Is there a gap in a qubit chain with the moves 001 ↔ 010 and 101 ↔ 110?

Each site of an infinite chain has the states |0⟩, |1⟩, and H = Σhᵢ, where hᵢ acts on 3 consecutive sites as P₁ + P₂ + P₃, with orthogonal projectors on
P₁: 2|001⟩ − 3|010⟩
P₂: |101⟩ − 3|110⟩
P₃: the span of |011⟩, |100⟩, |111⟩
Bound Δ, the infimum of the positive spectrum over all finite defects and domain walls between zero-energy states.

All bounds are rounded outwards (lower ones down, upper ones up). The percentage width comes from the printed bounds, as does the percentage after “at least”, which is rounded down.

The moves conserve the count N(1). Up to period 3, the repeating pattern on which no term acts is 0.

Upper bounds. H maps a finite defect in such patterns only to other shapes and positions of it, and any positive level among these is at least Δ (z is the Bloch phase per step, tried at ±1). A search of hundreds of defects for low levels gave this example:
- …000 1 000… only hops, in steps of 1. On it 13H = 26 − 6z − 6z⁻¹. At z = 1 this is 14/13.

On 4 sites, h₁+h₂ splits the strings on which it acts into connected classes:
0001 0010 0100: [[4,−6,0], [−6,13,−6], [0,−6,22]]/13, characteristic polynomial (x − 1)(169x² − 338x + 16), eigenvalues (13 − 3√17)/13, 1, (13 + 3√17)/13
0011 0101 0110 (and 1 more with this spectrum): [[170,−60,0], [−60,103,−39], [0,−39,247]]/130, characteristic polynomial (x − 2)(65x² − 130x + 47), eigenvalues (65 − 3√130)/65, (65 + 3√130)/65, 2
0111 (and 1 more with this spectrum): 2
1000: 1
1011 1101 1110: [[11,−3,0], [−3,10,−3], [0,−3,19]]/10, eigenvalues 7/10, 13/10, 2

On 5 sites, h₁+h₂+h₃ has these lowest classes:
00001 00010 00100 01000: [[4,−6,0,0], [−6,13,−6,0], [0,−6,26,−6], [0,0,−6,22]]/13, characteristic polynomial (x − 1)(169x³ − 676x² + 656x − 32), eigenvalues 0.0515, 1, 1.51, 2.44
00011 00101 00110 01001 01010 01100: [[170,−60,0,0,0,0], [−60,143,−39,−60,0,0], [0,−39,287,0,−60,0], [0,−60,0,260,−60,0], [0,0,−60,−60,193,−39], [0,0,0,0,−39,377]]/130, eigenvalues 0.540, 1.10, 1.62, 2.12, …
00111 01011 01101 01110: [[300,−60,0,0], [−60,233,−39,0], [0,−39,260,−39], [0,0,−39,377]]/130, characteristic polynomial (x − 2)(x − 3)(1300x² − 5200x + 4723), eigenvalues 1.39, 2, 2.61, 3
10000: 1
10001 10010 10100 11000: [[170,−60,0,0], [−60,260,−60,0], [0,−60,233,−39], [0,0,−39,247]]/130, characteristic polynomial (x − 1)(x − 2)(1690x² − 6760x + 6283), eigenvalues 1, 1.47, 2, 2.53
10011 10101 10110 11001 11010 11100: [[300,−60,0,0,0,0], [−60,116,−39,−39,0,0], [0,−39,260,0,−39,0], [0,−39,0,287,−60,0], [0,0,−39,−60,220,−39], [0,0,0,0,−39,377]]/130, eigenvalues 0.617, 1.35, 2.06, 2.39, …

A short certificate, checked exactly, is M = 0.9{h₁,h₂} + 0.1{h₂,h₃} + {h₁,h₃} + ΣᵢΣ_P aᵢ(P) Pᵢ ≥ 0, where h = ΣP:
projector | a₁, a₂, a₃ | 1 − Σa
P₁ | −0.4, 0.55, 0.01 | 0.84
P₂ | −0.75, −0.3, 1.21 | 0.84
P₃ | 0.02, −0.01, 0.15 | 0.84
The anticommutators have total weight 1 at each distance up to 2, as in H², and farther terms commute and have products ≥ 0. So the translates of M add up to at most H² − 0.84H, and Δ ≥ 0.84.

Lower bounds. Let εₘ be the least nonzero level of m consecutive terms with open ends. Terms more than 2 apart commute, so their products are ≥ 0, and ‖h‖ ≤ 1. Squaring the block and adding its translates, as Knabe did, then gives Δ ≥ (mεₘ − 2²)/(m − 2), which no length below makes positive. More flexibly, a semidefinite program makes Σᵢⱼhᵢhⱼ/(m − |i − j|) − γΣhᵢ/m + Y⊗1 − 1⊗Y ≥ 0 on the block, where Y acts on the excited states of m − 1 terms, within each class of strings that they connect. Over all translates Y cancels and only distant products are missing, so H² ≥ γH and Δ ≥ γ.
m | largest matrix | εₘ ≥ | in the class of | unknowns in Y | γ | seconds
3 | 6 | 0.0514 | 00001 | 27 | 1.07692 | 0.03
4 | 10 | 0.0516 | 000001 | – | not run | <0.01
5 | 20 | 0.0516 | 0000001 | – | not run | <0.01
6 | 35 | 0.0516 | 00000001 | – | not run | 0.01
7 | 70 | 0.0516 | 000000001 | – | not run | 0.03
8 | 126 | 0.0516 | 0000000001 | – | not run | 0.06
9 | 252 | 0.0516 | 00000000001 | – | not run | 0.3

What mattered at m = 3. Each version of that inequality is limited by a worst block state (uncertified), whose products at distance 0, 1, … add up to about the best γ, in units of its energy. With Y = 0 it has 1, 59, 40% of its energy on successive terms, whereas Y forces equal shares.
version | % of its energy in the leading parts of h | products by distance | γ
Y = 0 | P₁: 71, P₃: 29 | 1.000, −1.471, 0.166 | none
full | P₃: 93, P₁: 7 | 1.000, 0.363, −0.286 | 1.07692

So 1.07692 ≤ Δ ≤ 14/13, a width of under 0.001% of the upper bound. The level ε₉ ≤ 0.0517, with ≈0, ≈0, ≈0, ≈0, ≈0, <1, 4, 55, 41% of its energy on successive terms, lies at least 95% below Δ: the ends put it inside the bulk gap.